Sharing out the kinetic energy in H₅⁴⁺ as a square pyramid

Nuclei 1–4 (charge 1) are at height z = 0, 1.4 from the z axis, at azimuths 0°, 90°, 180° and 270°; nucleus 5 (charge 1) is at (0,0,1.6). They are held fixed. An electron in ℝ³, at distances r₁, …, r₅ from them, has H = −½Δ − 1/r₁ − … − 1/r₅ in atomic units. How well do fragments of fewer than 5 nuclei bound its ground energy E from below?

Bounds are rounded outwards (lower ones down, upper ones up). Gaps, and the percentages of them closed, come from the printed bounds.

The point group C₄v makes the sites within {1–4} equivalent. The distances are
site | to 1 | to 2 | to 3 | to 4 | to 5
1 | 0 | 1.98 | 2.8 | 1.98 | 2.13
5 | 2.13 | 2.13 | 2.13 | 2.13 | 0

If H is an average of Hamiltonians with charges on fewer sites, E is at least the average of their ground energies, since H's ground state is a trial state for each of these fragments. If each fragment's weight is shared among its images under C₄v, it's enough to match the total charges 4 on {1–4} and 1 on {5}. Single atoms do best with charge 5 each and the weights 4/5 and 1/5, which gives E ≥ −12.5. For more sites, a search with linear programs picks weights, and charges in steps of 0.5. Pairs are certified in spheroidal coordinates, larger fragments by Birman–Schwinger.

With nearest-neighbour pairs:
−½Δ − 2.5/r₁ − 2.5/r₂ (sites 1.98 apart) ≥ −4.546, weight 3/5
−½Δ − 2.5/r₁ − 2.5/r₅ (sites 2.13 apart) ≥ −4.424, weight 2/5
The charges add up: (3/5)(5) + (2/5)(2.5) = 4 on {1–4}; (2/5)(2.5) = 1 on {5}. So E ≥ −(3/5)(4.546) − (2/5)(4.424) ≥ −4.498.

With all pairs:
−½Δ − 2.5/r₁ − 2.5/r₃ (sites 2.8 apart) ≥ −4.053, weight 3/5
−½Δ − 2.5/r₁ − 2.5/r₅ (sites 2.13 apart) ≥ −4.424, weight 2/5
The charges add up: (3/5)(5) + (2/5)(2.5) = 4 on {1–4}; (2/5)(2.5) = 1 on {5}. So E ≥ −(3/5)(4.053) − (2/5)(4.424) ≥ −4.202.

With triples:
−½Δ − 2/r₁ − 1.5/r₂ − 2/r₃ (sites 1.98, 2.8, 1.98 apart) ≥ −3.670, weight 1/3
−½Δ − 1.5/r₁ − 1.5/r₃ − 1.5/r₅ (sites 2.8, 2.13, 2.13 apart) ≥ −2.725, weight 1/2
−½Δ − 2/r₁ − 2/r₃ − 1.5/r₅ ≥ −3.585, weight 1/6
The charges add up: (1/3)(5.5) + (1/2)(3) + (1/6)(4) = 4 on {1–4}; (1/2)(1.5) + (1/6)(1.5) = 1 on {5}. So E ≥ −(1/3)(3.670) − (1/2)(2.725) − (1/6)(3.585) ≥ −3.184.

With quadruples:
−½Δ − 1/r₁ − 1/r₂ − 1/r₃ − 1/r₄ (sites 1.98, 2.8, 1.98, 1.98, 2.8, 1.98 apart) ≥ −2.161, weight 1/3
−½Δ − 1.5/r₁ − 1/r₂ − 1.5/r₃ − 1.5/r₅ (sites 1.98, 2.8, 2.13, 1.98, 2.13, 2.13 apart) ≥ −3.315, weight 2/3
The charges add up: (1/3)(4) + (2/3)(4) = 4 on {1–4}; (2/3)(1.5) = 1 on {5}. So E ≥ −(1/3)(2.161) − (2/3)(3.315) ≥ −2.931.

All 5 nuclei together, with 17 Sturmian shells each, give −2.7663 ≤ E ≤ −2.7649 in 2.6 s. Gaps are measured from −2.7649.
fragments | site sets tried | lower | gap/(−E) | previous gap closed | added time
atoms | 2 | −12.5 | 352% | – | –
nearest-neighbour pairs | 2 | −4.498 | 63% | 82% | 0.1 s
all pairs | 3 | −4.202 | 52% | 17% | 0.1 s
triples | 3 | −3.184 | 15% | 71% | 11 s
quadruples | 2 | −2.931 | 6.0% | 60% | 4.8 s

By weight, the chosen pairs are 2.53 apart, against 2.20 over all 10 pairs. Searching again without one pair and its equivalents takes −4.202 to −5.226 for {1,5} and −4.498 for {1,3}. The pair bound lets each fragment choose its own state, with these uncertified moments:
state | ⟨−½Δ⟩ | ⟨1/r⟩ at 1–4 | ⟨1/r⟩ at 5
{1,3}, charges 2.5, 2.5 | 2.97 | 1.40 | –
{1,5}, charges 2.5, 2.5 | 2.79 | 1.44 | 1.44
all 5 | 0.64 | 0.669 | 0.730
On average they pay 2.90 of kinetic energy for 7.10 of attraction, where the real state pays 0.64 for 3.4.

The nuclei repel by at least 4.616, so the −4.498 from nearest-neighbour pairs, unlike the atoms' bound, puts this geometry above −0.5, the energy of hydrogen and 4 distant bare nuclei.